Lower bounds from smaller clusters, for p p K⁻ K⁻ K⁻

Five point charges move in continuous three-dimensional space, with H = Σ pᵢ²/2mᵢ + Σᵢ<ⱼ qᵢqⱼ/rᵢⱼ and ħ = 1. Particles 1 to 5 are p, p, K⁻, K⁻, K⁻, with charges +1, +1, −1, −1, −1 and masses 8.88, 8.88, 4.672, 4.672, 4.672 in muon masses, so that energies are in muonic hartree. Only Coulomb forces act, and nothing decays. E is the bottom of the spectrum, at zero total momentum. No exclusion principle is imposed, as if identical particles were bosons or all had different internal states. Labels such as 13 name groups of particles. Bound E by splitting H.

Bounds are rounded outwards (lower ones down, upper ones up). Gaps, and percentages of them, come from the printed numbers.

If H is split into pieces, E is at least the sum of their ground energies. An attraction −g/r with kinetic energy νk²/2, where the momentum k is conjugate to the separation, has the ground energy −g²/(2ν). An isolated pair has ν = 1/mᵢ + 1/mⱼ:
attracting pairs | g | ν | energy alone
13, 14, 15, 23, 24, 25 | 1 | 1/8.88 + 1/4.672 | −1.531

Drop the repulsions (12, 34, 35, 45) and divide each particle's kinetic energy equally among its attractions. Rounded down, the pairs get ν₁₃ = ν₁₄ = ν₁₅ = ν₂₃ = ν₂₄ = ν₂₅ = 0.1445, so E ≥ −½[6 × 1/0.1445] ≥ −20.762. Tuning the shares was found to gain under 1%.

At zero total momentum p₁ can be eliminated, and any combination Σcₙpₙ with cⱼ − cᵢ = 1 (and c₁ = 0) is conjugate to the separation of i and j. A semidefinite program picks
k₁₃ = 0.42p₂ + p₃ + 0.29p₄ + 0.29p₅, ν₁₃ = 0.212
k₁₄ = 0.42p₂ + 0.29p₃ + p₄ + 0.29p₅, ν₁₄ = 0.212
k₁₅ = 0.42p₂ + 0.29p₃ + 0.29p₄ + p₅, ν₁₅ = 0.212
k₂₃ = −0.42p₂ + 0.58p₃ − 0.13p₄ − 0.13p₅, ν₂₃ = 0.212
k₂₄ = −0.42p₂ − 0.13p₃ + 0.58p₄ − 0.13p₅, ν₂₄ = 0.212
k₂₅ = −0.42p₂ − 0.13p₃ − 0.13p₄ + 0.58p₅, ν₂₅ = 0.212
To three decimals, Σνk² is 0.224p₂² + 0.326p₃² + 0.326p₄² + 0.326p₅² + 0.224p₂·p₃ + 0.224p₂·p₄ + 0.224p₂·p₅ + 0.225p₃·p₄ + 0.225p₃·p₅ + 0.225p₄·p₅, and twice the kinetic energy is 0.225p₂² + 0.327p₃² + 0.327p₄² + 0.327p₅² + 0.225p₂·p₃ + 0.225p₂·p₄ + 0.225p₂·p₅ + 0.225p₃·p₄ + 0.225p₃·p₅ + 0.225p₄·p₅. Unrounded, the latter minus the former is positive semidefinite. So E ≥ −½[6 × 1/0.212] ≥ −14.151.

A triple can also keep part of a repulsion. Each takes a positive part of the kinetic form, which fixes its three ν (rounded here, with their shares of the isolated values; the rest of each is spent in triples that lack that pair). Its energy is at least inf (hφ)/φ for its Hamiltonian h and any φ > 0 (Barta). Here log φ is a polynomial of 255 terms in compactified distances, and Bernstein expansions verify the infimum. With optimized shares:
134 (and likewise 135, 145, 234, 235, 245): potential −0.365/r₁₃ − 0.365/r₁₄ + 0.5/r₃₄, with ν₁₃ = 0.09618 (29%), ν₁₄ = 0.09618 (29%), ν₃₄ < 0.00001. Its pair 13 alone would have −0.6926, and the triple is above −0.6937.
123 (and likewise 124, 125): potential −0.27/r₁₃ − 0.27/r₂₃ + (1/3)/r₁₂, with ν₁₃ = 0.08616 (26%), ν₂₃ = 0.08616 (26%), ν₁₂ < 0.00001. Its pair 13 alone would have −0.4231, and the triple is above −0.4247.
So E ≥ −6 × 0.6937 − 3 × 0.4247 ≥ −5.437.

From above, 300 correlated Gaussians give E ≤ −3.423, in ball arithmetic. Relative to that energy:
pieces | E ≥ | gap | seconds
pairs, equal shares | −20.762 | 507% | –
pairs, mixed momenta | −14.151 | 313% | 0.03
triples | −5.437 | 59% | 54
Thus −5.437 ≤ E ≤ −3.423, from the row for triples. Triples close 81% of the gap that pairs leave.

The rest is uncertified. The triples' own trial energies add up to −5.425, so up to about 0.60% of their gap comes from bounding them, and the rest from the splitting. With the repulsions dropped, the best triples would give about −13.6. In the Gaussian state the repulsion is 1.50 (12) and 3.57 (34, 35, 45), or 47% of the pairs' gap of 10.728. Each triple's mean in that state exceeds its bound. The last column is the loss, relative to |E|, of the best splitting without that triple and its copies.
triple | mean | excess, over all copies | loss without it
134 (×6) | −0.4317 | 1.5720 | 130%
123 (×3) | −0.2778 | 0.4407 | 35%

The relaxations' optimal ⟨1/r⟩, beside the Gaussian state's:
pairs | coupling | pairs' optimum | triples' optimum | Gaussians
12 | +1 | dropped | 0.54 | 1.50
13, 14, 15, 23, 24, 25 | −1 | 4.72 | 1.9 | 1.99
34, 35, 45 | +1 | dropped | under 0.01 | 1.19